Weighted clusters for the spin-1/2 XY model on the trellis lattice, J = (1, 1, 0.5), Δ = 0

Spins 1/2 sit on the infinite trellis lattice (3³.4²). Its 2D cell has two sites (A1, A2), and A1(1,0) is A1 shifted by (1,0) cells. Each cell's five bonds form three symmetry classes:
class 1, J₁ = 1: A1–A1(1,0), A2–A2(1,0) (making chains)
class 2, J₂ = 1: A1–A2, A1–A2(1,0) (making chains)
class 3, J₃ = 0.5: A1–A2(0,1) (making dimers)
H = Σ J (SˣᵢSˣⱼ + SʸᵢSʸⱼ + Δ SᶻᵢSᶻⱼ) counts each bond once, with Δ = 0 and ħ = 1. Bound the ground-state energy per site, e.

Bounds are rounded outwards (lower ones down, upper ones up). Unless stated otherwise, gaps and percentages come from the printed numbers.

Let t₁, t₂, t₃ be the means of ⟨SˣSˣ + SʸSʸ⟩ over each class and z₁, z₂, z₃ those of ⟨SᶻSᶻ⟩ over each class. Then e = t₁ + t₂ + 0.25 t₃. One bond splits by its total Sᶻ, with levels −0.5, 0.5, 0 in classes 1 and 2; −0.25, 0.25, 0 in class 3. Term by term, e ≥ −2 × 0.5 − (1/2) × 0.25 = −1.1250.

Any state bounds e from above. These repeat a unit along the given cell vectors, perhaps with commuting or disjoint gates on top, so that interval arithmetic can evaluate them on the infinite lattice.
optimized unit | repeated by | e ≤
ten unentangled spins | (3,−1) (2,1) | −0.3420
ten spins with 25 commuting gates exp(−iθSᶻSᶻ), one a bond, in local axes | (3,−1) (2,1) | −0.3695
one 14-site cluster | (3,−1) (1,2) | −0.3713
one 14-site cluster joined by one 4-site and one 2-site gate | (3,−1) (1,2) | −0.3761

For Anderson's cluster bound, spread one cell's total couplings, 2 for t₁, 2 for t₂, 0.5 for t₃, 0 for z₁, 0 for z₂ and 0 for z₃, over the matching terms in a cluster, to make an operator W. Averaged over its symmetry copies, ⟨W⟩ = 2e in the ground state, so e ≥ λ/2 for its lowest eigenvalue λ. The weights can be tuned, and other terms added with weights that cancel over equivalent places, since neither changes that average. These are six of 50 clusters tried with tuned weights, each the best trade-off of bound and simplicity in its size range, except V, picked as a weaker contrast:
I, A1 with its five neighbours: A1, A2(0,1), A2, A2(1,0), A1(1,0), A1(−1,0)
II, A1 with its five neighbours and two further sites: A1, A2(0,1), A2, A2(1,0), A1(1,0), A1(−1,0), A1(2,0), A1(−2,0)
III, A1 with its five neighbours and four further sites: A1, A2(0,1), A2, A2(1,0), A1(1,0), A1(−1,0), A2(1,1), A2(−1,1), A1(2,0), A1(−2,0)
IV, A1 with its five neighbours and six further sites: A1, A2(0,1), A2, A2(1,0), A1(1,0), A1(−1,0), A2(1,1), A2(−1,1), A2(−1,0), A2(2,0), A1(2,0), A1(−2,0)
V, a class-3 bond with four of its eight neighbours and six further sites: A1, A2(0,1), A2, A1(0,1), A2(1,0), A1(−1,1), A1(0,−1), A1(1,−1), A2(0,2), A2(−1,2), A2(1,−1), A1(−1,2)
VI, A1 with its five neighbours and eight further sites: A1, A2(0,1), A2, A2(1,0), A1(1,0), A1(−1,0), A2(1,1), A2(−1,1), A1(0,1), A1(−1,1), A2(−1,0), A2(2,0), A1(2,0), A1(−2,0)

The table has certified lower bounds on e, with the number of free weights in brackets. The gap is from a row's best bound to the best trial state's energy, relative to that energy's magnitude, 0.3761.
cluster | sites | bonds by class | equal weights | tuned weights | added pair terms | added four-site terms | gap | seconds
I | 6 | 3+4+1 | −0.4873 | −0.4373 (4) | none free | −0.4373 (6) | 16% | 0.3
II | 8 | 5+4+1 | −0.5250 | −0.4236 (6) | −0.4192 (10) | −0.4147 (36) | 10% | 1
III | 10 | 7+4+3 | −0.4783 | −0.4127 (10) | −0.4075 (24) | not run | 8.3% | 1
IV | 12 | 9+8+3 | −0.4475 | −0.4049 (16) | −0.4023 (42) | not run | 7.0% | 4
V | 12 | 4+8+5 | −0.5359 | −0.5177 (6) | −0.5169 (14) | not run | 37% | 1
VI | 14 | 10+12+3 | −0.4435 | −0.4031 (22) | −0.4004 (62) | not run | 6.5% | 43
On VI, tuned weights close 60% of the gap from −0.4435 and added pair terms 4.0%. The 10 sites of III beat the 12 of V by 0.1094.

Number the sites of III from 1 to 10. Each row's terms share its weight evenly.
for | terms | equal weight | mean in a ground state of that W | tuned weight
t₁ | 1–5, 1–6 | 4/7 | 0.091 | 1.861
t₁ | 2–7, 2–8 | 4/7 | −0.344 | −0.01
t₁ | 3–4 | 2/7 | 0.088 | 0.05
t₁ | 5–9, 6–10 | 4/7 | −0.372 | 0.099
t₂ | 1–3, 1–4 | 1 | −0.286 | 1.063
t₂ | 3–6, 4–5 | 1 | −0.279 | 0.937
t₃ | 1–2 | 1/6 | −0.009 | 0.27
t₃ | 5–7, 6–8 | 1/3 | −0.176 | 0.23
z₁ | 1–5, 1–6 | 0 | 0.022 | −0.461
z₁ | 2–7, 2–8 | 0 | −0.124 | 0.116
z₁ | 3–4 | 0 | 0.050 | −0.035
z₁ | 5–9, 6–10 | 0 | −0.140 | 0.38
z₂ | 1–3, 1–4 | 0 | −0.142 | 0.083
z₂ | 3–6, 4–5 | 0 | −0.104 | −0.083
z₃ | 1–2 | 0 | 0.003 | 0.008
z₃ | 5–7, 6–8 | 0 | −0.021 | −0.008
Equal weights let t₁ be −0.372 on 5–9 but 0.091 on the equivalent 1–5. Tuning gives these two terms the weights 0.050 and 0.93, and both means become −0.285 in a mixture of the tuned W's lowest states. For total Sᶻ = 0, 1, 2, 3, 4, W's lowest levels are −0.8253, −0.8254, −0.8191, −0.7546, −0.5812, and no other sector goes below the least of them. With these rounded weights, interval Cholesky factorization proves W ≥ −0.8255, so e ≥ −0.4128. The table's −0.4127 comes from a separate certificate, with the weights tuned to seven decimals.

That optimum still tells apart operators that the lattice makes equivalent. Added terms equalize the sets (a), (b) and (c) in turn, each the best of up to four tried, using five of the 14 further free weights.
set | added terms | mean just before its turn | weight
(a) | SˣSˣ + SʸSʸ on 2–9, 2–10 | −0.215 | −0.097
(a) | SˣSˣ + SʸSʸ on 5–8, 6–7 | −0.147 | 0.097
(b) | SˣSˣ + SʸSʸ on 1–9, 1–10 | 0.186 | 0.029
(b) | SˣSˣ + SʸSʸ on 5–6 | 0.175 | −0.09
(b) | SˣSˣ + SʸSʸ on 7–8 | 0.229 | 0.061
(c) | Sᶻ₁Sᶻ₉, Sᶻ₁Sᶻ₁₀ | 0.001 | 0.145
(c) | Sᶻ₅Sᶻ₆ | −0.018 | −0.159
(c) | Sᶻ₇Sᶻ₈ | 0.009 | 0.014
The 16 earlier weights are now 1.675, 0.028, 0.092, 0.205, 1.077, 0.923, 0.295, 0.205, −0.283, 0.023, −0.046, 0.306, 0.068, −0.068, −0.025, 0.025. With this rounding, W ≥ −0.8193, so e ≥ −0.4097, a gain of 0.0031. With unrounded weights, the three steps bring 48%, 25% and 27% of the gain. The table's −0.4075 comes from a separate certificate, with all 24 free weights tuned to seven decimals.

The best lower bound is the table's entry for VI with added pair terms, whose certificate isn't printed. So −0.4004 ≤ e ≤ −0.3761, which is 0.0341 to 0.0584 below the unentangled state's −0.3420. Diagonalizing 14 sites with periods (3,−1) (1,2) gives an uncertified −0.3990.
uncertified mean | optimum of cluster VI | best trial state | difference × coefficient in e
t₁ | −0.2861 | −0.2650 | 0.0211
t₂ | −0.0505 | −0.0602 | −0.0097
t₃ | −0.2552 | −0.2036 | 0.0129
z₁ | −0.0774 | −0.0634 | 0.0000
z₂ | −0.0160 | −0.0165 | 0.0000
z₃ | −0.0414 | −0.0035 | 0.0000
The last column adds up to 0.0243, which is cluster VI's gap.

Retuning cluster IV, without added terms, at other values of Δ gives these bounds, beside some of its uncertified means:
Δ | e ≥ | z₁ | z₂ | z₃
−0.6 | −0.3577 | −0.03 | 0.03 | −0.04
−0.4 | −0.3683 | −0.06 | −0.001 | −0.04
−0.2 | −0.3847 | −0.07 | −0.01 | −0.03
0.2 | −0.4285 | −0.09 | −0.03 | −0.04
0.4 | −0.4553 | −0.10 | −0.03 | −0.06
0.8 | −0.5185 | −0.11 | −0.04 | −0.08
Used as a trial state at another Δ, the original ground state has energy e + (z₁ + z₂ + 0.25 z₃)(Δ), which can't be below that row's bound. Since e ≤ −0.3761, Δ = 0.8 gives z₁ + z₂ + 0.25 z₃ ≥ (−0.5185 + 0.3761)/0.8 ≥ −0.178 and Δ = −0.6 gives z₁ + z₂ + 0.25 z₃ ≤ (−0.3577 + 0.3761)/(−0.6) ≤ −0.030.